Lower bounds from smaller clusters, for charges (−1, +2, +2, −1, −1) of masses (10, 3, 1, 1, 1) in a plane

Five point charges move in a continuous plane, with H = Σ pᵢ²/2mᵢ + Σᵢ<ⱼ qᵢqⱼ/rᵢⱼ and ħ = 1. Particles 1 to 5 have charges −1, +2, +2, −1, −1 and masses 10, 3, 1, 1, 1. E is the bottom of the spectrum, at zero total momentum, with identical particles symmetric in space. Labels such as 12 name groups of particles. Bound E by splitting H.

Bounds are rounded outwards (lower ones down, upper ones up). Gaps, and percentages of them, come from the printed numbers.

If H is split into pieces, E is at least the sum of their ground energies. An attraction −g/r with kinetic energy νk²/2, where the momentum k is conjugate to the separation, has the ground energy −2g²/ν. An isolated pair has ν = 1/mᵢ + 1/mⱼ:
attracting pairs | g | ν | energy alone
12 | 2 | 13/30 | −18.46
13 | 2 | 1.1 | −80/11
24, 25 | 2 | 4/3 | −6
34, 35 | 2 | 2 | −4

Drop the repulsions (14, 15, 23, 45) and divide each particle's kinetic energy equally among its attractions. Rounded down, the pairs get ν₁₂ = 0.1611; ν₁₃ = 0.3833; ν₂₄ = ν₂₅ = 11/18; ν₃₄ = ν₃₅ = 5/6, so E ≥ −2[4/0.1611 + 4/0.3833 + 2 × 4/(11/18) + 2 × 4/(5/6)] ≥ −115.912. Better, particle 1 gives all to 12; 2 gives all to 12; 3 gives 0.6 to 13, 0.2 to 34 and 0.2 to 35; 4 gives 0.6 to 24 and 0.4 to 34; 5 gives 0.6 to 25 and 0.4 to 35. Then ν₁₂ = 13/30; ν₁₃ = ν₂₄ = ν₂₅ = ν₃₄ = ν₃₅ = 0.6, and E ≥ −2[4/(13/30) + 5 × 4/0.6] ≥ −85.129.

At zero total momentum p₁ can be eliminated, and any combination Σcₙpₙ with cⱼ − cᵢ = 1 (and c₁ = 0) is conjugate to the separation of i and j. A semidefinite program picks
k₁₂ = p₂ + 0.244p₃ + 0.422p₄ + 0.422p₅, ν₁₂ = 0.398
k₁₃ = 0.075p₂ + p₃ + 0.25p₄ + 0.25p₅, ν₁₃ = 0.72
k₂₄ = −0.129p₂ + 0.127p₃ + 0.871p₄ + 0.025p₅, ν₂₄ = 0.845
k₂₅ = −0.129p₂ + 0.127p₃ + 0.025p₄ + 0.871p₅, ν₂₅ = 0.845
k₃₄ = 0.03p₂ − 0.41p₃ + 0.59p₄ − 0.047p₅, ν₃₄ = 0.974
k₃₅ = 0.03p₂ − 0.41p₃ − 0.047p₄ + 0.59p₅, ν₃₅ = 0.974
To three decimals, Σνk² is 0.432p₂² + 1.098p₃² + 1.099p₄² + 1.099p₅² + 0.199p₂·p₃ + 0.199p₂·p₄ + 0.199p₂·p₅ + 0.201p₃·p₄ + 0.201p₃·p₅ + 0.197p₄·p₅, and twice the kinetic energy is 0.433p₂² + 1.1p₃² + 1.1p₄² + 1.1p₅² + 0.2p₂·p₃ + 0.2p₂·p₄ + 0.2p₂·p₅ + 0.2p₃·p₄ + 0.2p₃·p₅ + 0.2p₄·p₅. Unrounded, the latter minus the former is positive semidefinite. So E ≥ −2[4/0.398 + 4/0.72 + 2 × 4/0.845 + 2 × 4/0.974] ≥ −66.574.

A triple can also keep part of a repulsion. Each takes a positive part of the kinetic form, which fixes its three ν (rounded here, with their shares of the isolated values; the rest of each is spent in triples that lack that pair). Its energy is at least inf (hφ)/φ for its Hamiltonian h and any φ > 0 (Barta). Here log φ is a polynomial of 255 terms in compactified distances, and Bernstein expansions verify the infimum. With optimized shares:
123: potential −1.04/r₁₂ − 2/r₁₃ + 1.84/r₂₃, with ν₁₂ = 0.2160 (50%), ν₁₃ = 0.7645 (70%), ν₂₃ = 0.6109 (46%). Its pair 13 alone would have −10.46, and the triple is above −10.6054.
124 (and likewise 125): potential −0.48/r₁₂ − 1.12/r₂₄ + 1/r₁₄, with ν₁₂ = 0.1069 (25%), ν₂₄ = 0.5311 (40%), ν₁₄ = 0.2146 (20%). Its pair 24 alone would have −4.724, and the triple is above −4.8028.
345: potential −0.76/r₃₄ − 0.76/r₃₅ + 1/r₄₅, with ν₃₄ = 0.4991 (25%), ν₃₅ = 0.4991 (25%), ν₄₅ = 0.0780 (3.9%). Its pair 34 alone would have −2.315, and the triple is above −2.4047.
234 (and likewise 235): potential −0.88/r₂₄ − 1.24/r₃₄ + 1.08/r₂₃, with ν₂₄ = 0.6270 (47%), ν₃₄ = 0.9677 (48%), ν₂₃ = 0.0705 (5.3%). Its pair 34 alone would have −3.178, and the triple is above −3.6110.
No attraction goes to 245, 134 or 135. So E ≥ −10.6054 − 2 × 4.8028 − 2.4047 − 2 × 3.6110 ≥ −29.838.

From above, 300 correlated Gaussians give E ≤ −25.365, in ball arithmetic. Relative to that energy:
pieces | E ≥ | gap | seconds
pairs, equal shares | −115.912 | 357% | –
pairs, tuned shares | −85.129 | 236% | –
pairs, mixed momenta | −66.574 | 162% | 0.04
triples | −29.838 | 18% | 190
Thus −29.838 ≤ E ≤ −25.365, from the row for triples. Triples close 89% of the gap that pairs leave.

The rest is uncertified. The triples' own trial energies add up to −29.435, so up to about 9.0% of their gap comes from bounding them, and the rest from the splitting. With the repulsions dropped, the best triples would give about −63.8. In the Gaussian state the repulsion is 5.54 (14, 15), 7.04 (23) and 2.04 (45), or 35% of the pairs' gap of 41.209. Each triple's mean in that state exceeds its bound. The last column is the loss, relative to |E|, of the best splitting without that triple and its copies.
triple | mean | excess, over all copies | loss without it
123 | −9.4947 | 1.1107 | 22%
124 (×2) | −4.2477 | 1.1102 | 18%
345 | −1.5184 | 0.8863 | 5.0%
234 (×2) | −2.9284 | 1.3652 | 27%

The relaxations' optimal ⟨1/r⟩, beside the Gaussian state's:
pairs | coupling | pairs' optimum | triples' optimum | Gaussians
12 | −2 | 20.1 | 13 | 18.0
13 | −2 | 11.1 | 5.4 | 1.95
14, 15 | +1 | dropped | 2.3 | 2.77
23 | +4 | dropped | 2.1 | 1.76
24, 25 | −2 | 9.47 | 4.8 | 3.01
34, 35 | −2 | 8.21 | 4.2 | 3.33
45 | +1 | dropped | 1.6 | 2.04